Dicke model of 2 + 10 qubits

Qubits with Pauli matrices X, Y, Z form groups of N = 2 and 10, and Σₛ sums over group s. They couple to an untruncated mode through q = a + a† and yₛ = ΣₛXᵢ/√Nₛ. In units of a's quantum,
H = a†a + 0.25Σ₁Zᵢ + Σ₂Zᵢ + 0.25qy₁ + 0.6qy₂.
Enclose the ground energy E over all spin sectors, and ⟨q²⟩.

Bounds are rounded outwards (lower ones down, upper ones up), and product states' energies are rounded up. Gaps come from the printed numbers.

With |A|² = A†A, a†a = |a − a†|²/4 + q²/4 − 1/2, so the commuting coordinates x = (q, y₁, y₂) have the potential xᵀKx/4, with K = [1, 0.5, 1.2; 0.5, 0, 0; 1.2, 0, 0]. The qubits' splittings are Δ = 0.5, 2. If each group were an oscillator (Holstein–Primakoff), the squared frequencies would be the eigenvalues of diag(1, 0.5, 2)(K + diag(0, 0.5, 2)), so z³ − 5.25z² + 2.245z + 0.22 = 0 and z ≈ −0.0820, 0.562, 4.77. A negative root means that ⟨X⟩ = 0 is unstable at large N, so there is no estimate. A product state with ⟨X⟩ = 0.775, 0.312, and each mode in its best Gaussian state, gives E ≤ −10.566. Ritz's method on 1023 permutation-symmetric states about ⟨X⟩ = 0 gives E ≤ −10.792, a gain of C ≈ 0.226.

From below, subtract |A|²/4 for one operator A on each mode and each qubit, as if the ground state were a Gaussian in x.
For a: A = (a − a†) + 0.73q + 0.56y₁ + 0.48y₂. Its commutator leaves (0.73 − 1)/2 = −0.135.
For a qubit of group 1: A = −icY + 0.92(X − y₁/√2) + (0.27q + 0.69y₁ − 0.06y₂)/√2. Its own X has the weight 0.92 + (0.69 − 0.92)/2 = 0.805, so c = 0.5/0.805 ≈ 0.62112 makes the commutator supply 0.25Z. In the sum over the group, Σ(X − y/√N)² = N − y² and its cross terms cancel, so the group costs 2(c² + 0.92²)/4 ≤ 0.617.
For a qubit of group 2: A = −icY + 1.47(X − y₂/√10) + (0.62q − 0.16y₁ + 1.38y₂)/√10. Its own X has the weight 1.47 + (1.38 − 1.47)/10 = 1.461, so c = 2/1.461 ≈ 1.36893, and the cost is 10(c² + 1.47²)/4 ≤ 10.088.
Let W's rows be the linear forms in x that end each A. What is left of K is
K + diag(0, 0.92², 1.47²) − WᵀW = [0.0098, 0.0041, 0.0102; 0.0041, 0.0311, −0.0066; 0.0102, −0.0066, 0.0225].
That is positive semidefinite, with the nonzero pivots 0.0098, 0.029, 0.0079, so E ≥ −0.135 − 0.617 − 10.088 = −10.84.

With more digits, and with parts of W left out:
restriction | lower bound | gap/C | time
no x in the mode's A (adiabatic) | −11.067 | 1.2 | 10 ms
W diagonal | −11.928 | 5.0 | 10 ms
no q in the qubits' A | −11.123 | 1.5 | 10 ms
no y in the mode's A | −11.001 | 0.92 | 10 ms
no restriction | −10.823 | 0.14 | 10 ms

Re-optimized squares give H + 0.05q² ≥ −10.677 and H − 0.01q² ≥ −10.869. Subtracting E ≤ −10.792 and dividing shows 2.3 ≤ ⟨q²⟩ ≤ 7.7 in the ground state, where a's vacuum has 1.

With one thing changed, and C taken afresh in each row:
change | product state's ⟨X⟩ | its energy | oscillator estimate | E | gap/C
mode–qubit couplings × 0.25 | 0, 0 | −10.5000000 | −10.5103349 | [−10.5103201, −10.5103150] | 4.9e-4
× 0.5 | 0, 0 | −10.50000 | −10.54464 | [−10.54430, −10.54418] | 0.0027
× 0.75 | 0, 0 | −10.5000 | −10.6205 | [−10.6165, −10.6150] | 0.013
× 1.5 | 0.988, 0.861 | −14.010 | unstable | [−14.222, −14.059] | 3.3
× 2 | 0.997, 0.957 | −21.745 | unstable | [−21.898, −21.761] | 8.6
each N × 4 | 0.775, 0.312 | −42.266 | unstable | [−42.533, −42.453] | 0.43
each N × 20 | 0.775, 0.312 | −211.334 | unstable | [−211.600, −211.502] | 0.58